Classical Heisenberg spins on the square lattice, with J₁, J₂, J₃, J₄ and J₆

The infinite square lattice consists of the integer points (x, y), with metric R² = x² + y². Each site has a classical unit vector S in three dimensions, and H = Σ J Sᵢ·Sⱼ, counting each pair once, with couplings labelled by symmetry class.

class | R² | example | pairs per site
1 | 1 | (0,0) to (1,0) | 2
2 | 2 | (0,0) to (1,1) | 2
3 | 4 | (0,0) to (2,0) | 2
4 | 5 | (0,0) to (2,1) | 4
6 | 9 | (0,0) to (3,0) | 2

Bound the ground-state energy per site, E₀, for (J₁, J₂, J₃, J₄, J₆) = (3, −1, 1, −1, 1), (4, 3, 3, 4, 1), (10, 4, −2, −1, 1) and (10, 8, 2, 10, −11).

Decimal bounds are rounded outwards (lower ones down, upper ones up). Gaps come from the printed bounds.

The Luttinger–Tisza method relaxes |S| = 1 on every site to ⟨|S|²⟩ = 1 on average. The energy is then a quadratic form in Fourier modes, so E₀ ≥ min λ(k), where λ is Λ = ½ Σ J e^(ik·r), summed over the separations r. Here k·r = ux + vy.
Λ = J₁(cos u + cos v) + 2J₂ cos u cos v + J₃(cos 2u + cos 2v) + 2J₄(cos 2u cos v + cos u cos 2v) + J₆(cos 3u + cos 3v)

Symmetric points of the zone give:
k₁ = (0°, 0°): 2J₁ + 2J₂ + 2J₃ + 4J₄ + 2J₆
k₂ = (180°, 0°): 2J₃ − 2J₂
k₃ = (180°, 180°): 2J₂ + 2J₃ − 2J₁ − 4J₄ − 2J₆

For (3, −1, 1, −1, 1), in terms of each class's mean C = ⟨Sᵢ·Sⱼ⟩, the energy per site is E = 6C₁ − 2C₂ + 2C₃ − 4C₄ + 2C₆ ≥ −16. A squared sum of the spins a, b, c, … of a cluster is never negative, and averaging it over the cluster's symmetry images constrains these means. Brackets give the classes of its pairs. Elaborate squares can do better than simple ones, but are listed only where they match the best bound from λ.
On the 4-site cluster a (−1,−1), b (0,0), c (1,0), d (0,1) [bc, bd in class 1; ab, cd in 2; ac, ad in 4], ⟨|b + c + d − a|²⟩ = 4 + 4C₁ − 4C₄, so L₁ = 1 + C₁ − C₄ ≥ 0.
On the straight row a (−1,0), b (0,0), c (1,0), d (2,0) [ab, bc, cd in 1; ac, bd in 3; ad in 6], ⟨|a + b + c + d|²⟩ = 4 + 6C₁ + 4C₃ + 2C₆, so L₂ = 2 + 3C₁ + 2C₃ + C₆ ≥ 0.
On a (−1,0), b (2,0), c (0,1), d (1,1) [cd in 1; ac, bd in 2; ad, bc in 4; ab in 6], ⟨|c + d − a − b|²⟩ = 4 + 2C₁ − 4C₂ − 4C₄ + 2C₆, so L₃ = 2 + C₁ − 2C₂ − 2C₄ + C₆ ≥ 0. So E + 6 = 2L₁ + L₂ + L₃ ≥ 0.
In floating point, λ = 4, 4, −4 at the symmetric points. A numerical search suggests the line k = (180°, q). Along it, with t = cos q, λ = 4t³ + 6t² − 6, which is least at t = 0. The least found is −6, at k = (180°, 90°).
Coplanar spins at azimuth k·r on the site at r, with k = (180°, 90°), all at polar angle 90° (as whenever none is given), have C = (−1/2, 0, 0, 1/2, −1/2) and E = −6. So E₀ = −6. Relative to the size of the upper bound, the gaps were 167% (bonds) and 0 (squares). The lower bound used only ⟨|S|²⟩ = 1, so it holds for every mode. The uniform mode has eigenvalue 4, so at magnetization M, E ≥ −6 + 10M², and a field h ≥ 20, which adds −hM, saturates the spins.

For (4, 3, 3, 4, 1), E = 8C₁ + 6C₂ + 6C₃ + 16C₄ + 2C₆ ≥ −38.
On the sites of L₁, ⟨|a + b + c + d|²⟩ = 4 + 4C₁ + 4C₂ + 4C₄, so L₄ = 1 + C₁ + C₂ + C₄ ≥ 0.
On a (0,0), b (2,0), c (0,1), d (1,2) [ac in 1; cd in 2; ab in 3; ad, bc, bd in 4], ⟨|a + b + c + d|²⟩ = 4 + 2C₁ + 2C₂ + 2C₃ + 6C₄, so L₅ = 2 + C₁ + C₂ + C₃ + 3C₄ ≥ 0. So E + 14 = (2/3)L₂ + L₄ + 5L₅ + (1/3)(1 − C₃) + (4/3)(1 + C₆) ≥ 0.
Here λ = 38, 0, −14 at the symmetric points. The least found is −14, at k₃.
Collinear spins with k = (180°, 180°) have C = (−1, 1, 1, −1, −1) and E = −14. So E₀ = −14. The gaps were 171% (bonds) and 0 (squares).

For (10, 4, −2, −1, 1), E = 20C₁ + 8C₂ − 4C₃ − 4C₄ + 2C₆ ≥ −38.
On the rectangle a (0,0), b (2,0), c (0,1), d (2,1) [ac, bd in 1; ab, cd in 3; ad, bc in 4], ⟨|a − b + c − d|²⟩ = 4 + 4C₁ − 4C₃ − 4C₄, so L₆ = 1 + C₁ − C₃ − C₄ ≥ 0.
On the square a (0,0), b (1,0), c (0,1), d (1,1) [ab, ac, bd, cd in 1; ad, bc in 2], ⟨|a + b + c + d|²⟩ = 4 + 8C₁ + 4C₂, so L₇ = 1 + 2C₁ + C₂ ≥ 0. So E + 14 = 4L₆ + 8L₇ + 2(1 + C₆) ≥ 0.
Here λ = 22, −12, −14 at the symmetric points. The least found is −14, at k₃.
Coplanar spins with k = (180°, 60°) have C = (−1/4, −1/2, 1/4, 1/2, −1) and E = −14. So E₀ = −14. The gaps were 171% (bonds) and 0 (squares).

For (10, 8, 2, 10, −11), E = 20C₁ + 16C₂ + 4C₃ + 40C₄ − 22C₆ ≥ −102.
On a (0,−1), b (−2,0), c (1,0), d (0,1) [ac, cd in 2; ad in 3; ab, bd in 4; bc in 6], L₈ = ⟨|a + 2b − c + d|²⟩ = 7 − 4C₂ + 2C₃ + 8C₄ − 4C₆ ≥ 0.
On a (−1,0), b (0,0), c (2,0), d (1,1) [ab in 1; bd, cd in 2; bc in 3; ad in 4; ac in 6], L₉ = ⟨|2a + b − c + d|²⟩ = 7 + 4C₁ − 2C₃ + 4C₄ − 4C₆ ≥ 0.
On a (0,0), b (2,0), c (0,1), d (1,1), e (1,2) [ac, cd, de in 1; ad, bd, ce in 2; ab in 3; ae, bc, be in 4], L₁₀ = ⟨|a + b + c + d + e|²⟩ = 5 + 6C₁ + 6C₂ + 2C₃ + 6C₄ ≥ 0.
On a (0,0), b (2,0), c (0,1), d (2,1), e (1,2) [ac, bd in 1; ce, de in 2; ab, cd in 3; ad, ae, bc, be in 4], ⟨|a + b + c + d + 2e|²⟩ = 8 + 4C₁ + 8C₂ + 4C₃ + 12C₄, so L₁₁ = 2 + C₁ + 2C₂ + C₃ + 3C₄ ≥ 0. So E + 439/9 = (7/18)L₈ + (49/18)L₉ + (1/9)L₁₀ + (76/9)L₁₁ + (86/9)(1 − C₆) ≥ 0.
Here λ = 58, −12, −18 at the symmetric points. A numerical search suggests the line k = (q, 0). Along it, with t = cos q, λ = −44t³ + 44t² + 79t − 21, which is least at t = −0.5090. The least found is −44.0091, at k = (120.6°, 0°). A grid of N steps along each reciprocal period misses at most B(2π/N)²/8, where B sums bounds on Λ's second derivatives in those phases. With B = 466, the grids N = 8, 64, 8192 (refined only where needed, in interval arithmetic) have the least λ = −39.3051, −43.8538, −44.00905, and so prove E₀ ≥ −75.3, −44.42, −44.0091.
Coplanar spins with k = (120.6°, 0°) have C = (0.24548, −0.50904, 0.25912, −0.49540, 0.99975) and E ≤ −44.0090. So −44.0091 ≤ E₀ ≤ −44.0090. The gaps were 132% (bonds), 11% (squares) and 0.00023% (Luttinger–Tisza, all from the grid and rounding).